Glauber dynamics of the Ising ferromagnet in a field on the star lattice 3.12.12

Every site of the star lattice 3.12.12 (each site has 2 triangle bonds and 1 linking bond) has a spin + or −. A configuration's weight has a factor 2 per triangle bond with equal spins, 5/4 per linking bond with equal spins and 5 per +. At rate 1 each site is redrawn given the rest. Bound the generator's least nonzero decay rate Δ, for all large periodic systems whose sides are multiples of 6 cells.

All bounds and ranges are rounded outwards (lower limits down, upper ones up). The percentage width comes from the printed bounds.

Dobrushin's bound. A one-site difference between two coupled copies heals at rate 1. It spreads to a neighbour no faster than its influence, the total variation by which it changes that neighbour's law. So Δ ≥ 1 − Σ influence. Throughout, outside neighbours are treated as independent, even if shared or adjacent, which only adds cases. A site's law, as one neighbour (the partner) changes, with one row for each value of its odds:
other neighbours | odds +:− without the partner | P(+) if the partner is +, − | influence
triangle bond:
triangle +, linking + | 25:2 | 25/26, 25/29 | 75/754
triangle +, linking − | 8:1 | 16/17, 4/5 | 12/85
triangle −, linking + | 25:8 | 25/29, 25/41 | 300/1189
triangle −, linking − | 2:1 | 4/5, 1/2 | 3/10
linking bond:
triangle ++ | 20:1 | 25/26, 16/17 | 9/442
triangle +− | 5:1 | 25/29, 4/5 | 9/145
triangle −− | 5:4 | 25/41, 1/2 | 9/82
Here 1 − (2·0.3 + 1·9/82) gives Δ ≥ 119/410.

Pairs. Minus the generator is a sum H of projectors hₓ = 1 − (conditional average over site x), which commute unless adjacent, so H² ≥ H + Σ{h,h′} over bonds. Also {h,h′} ≥ −c(h + h′), with c the two sites' maximal correlation given the rest. The largest distinct values:
bond | their odds without each other | joint weights | c²
triangle | 2:1, 2:1 | [[4,1], [1,1]] | 3²/(5·2·5·2) = 9/100
linking | 5:4, 5:4 | [[25,16], [16,16]] | 144²/(41·32·41·32) = 81/6724
So the largest c on each bond equals the largest influence, and this gains nothing on Dobrushin.

The coefficient of h may depend on the other sites, which h leaves alone. An exact check shows {h,h′} + ah + a′h′ ≥ 0 with these a, listed by the site's odds without its partner, for partner +, −:
linking bond: 20:1 → 0.05, −0.02; 5:1 → 0.08, 0; 5:4 → 0.24, −0.01
triangle bond: 25:2 → 0.19, −0.02; 25:8 → 0.35, 0.09; 8:1 → 0.22, 0.02; 2:1 → 0.4, 0.21
Over its bonds, a site's a add up to 0.05 + 2·0.19 = 0.43 amid triangle ++, linking +; −0.02 + 2·0.22 = 0.42 amid triangle ++, linking −; 0.08 − 0.02 + 0.35 = 0.41 amid triangle +−, linking +; 0 + 0.02 + 0.4 = 0.42 amid triangle +−, linking −; 0.24 + 2·0.09 = 0.42 amid triangle −−, linking +; −0.01 + 2·0.21 = 0.41 amid triangle −−, linking −. The largest possible sum is 0.43, so Δ ≥ 0.57.

Clusters. A semidefinite program shares the products in H² among the bonds and the connected sets of k sites, so that each set's Σb{h,h′} + Σah is ≥ 0 for every boundary. Then Δ ≥ 1 − Σa, summed over the sets that contain a site.
k | shapes | boundary cases | Δ ≥ (each a constant) | Δ ≥ (each a depends on the neighbours) | unknowns in the latter | seconds
2 | 2 | 16 | 0.290 | 0.595 | 14 | 0.03
3 | 2 | 44 | 0.543 | 0.676 | 46 | 0.08
4 | 3 | 82 | 0.601 | 0.711 | 76 | 0.4
5 | 3 | 148 | 0.631 | 0.712 | 125 | 6
Without the positive products of non-neighbours, k = 5 gives 0.682.

Upper bound. Δ ≤ ⟨H²⟩/⟨H⟩ for any test function. Take Σεₓuₓ, with u = 1, −1 on +, − and ε of one sign. With dₓ = hₓuₓ, the ratio is 1 + 2Σ_bonds Re(ε*ε′)⟨dd′⟩/Σ_sites |ε|²⟨d²⟩. Each average lies between its extremes over all boundary conditions of a surrounding patch:
patch | ⟨d²⟩ | ⟨dd′⟩ triangle | ⟨dd′⟩ linking | Δ ≤
6 sites (0.01 s) | 0.186 to 0.225 | −0.0325 to −0.0232 | −0.00582 to −0.00462 | 0.774
10 sites (0.02 s) | 0.187 to 0.192 | −0.025 to −0.0235 | −0.00507 to −0.00466 | 0.731
14 sites (0.03 s) | 0.1872 to 0.1877 | −0.0238 to −0.0235 | −0.00488 to −0.00467 | 0.725
20 sites (0.5 s) | 0.1872 to 0.1875 | −0.02363 to −0.02357 | −0.004688 to −0.00468 | 0.724
Per cell, the last is 1 + (−12·0.02357 − 6·0.00468)/(6·0.1875). So 0.712 ≤ Δ ≤ 0.724, a width of 1.7% of the upper bound.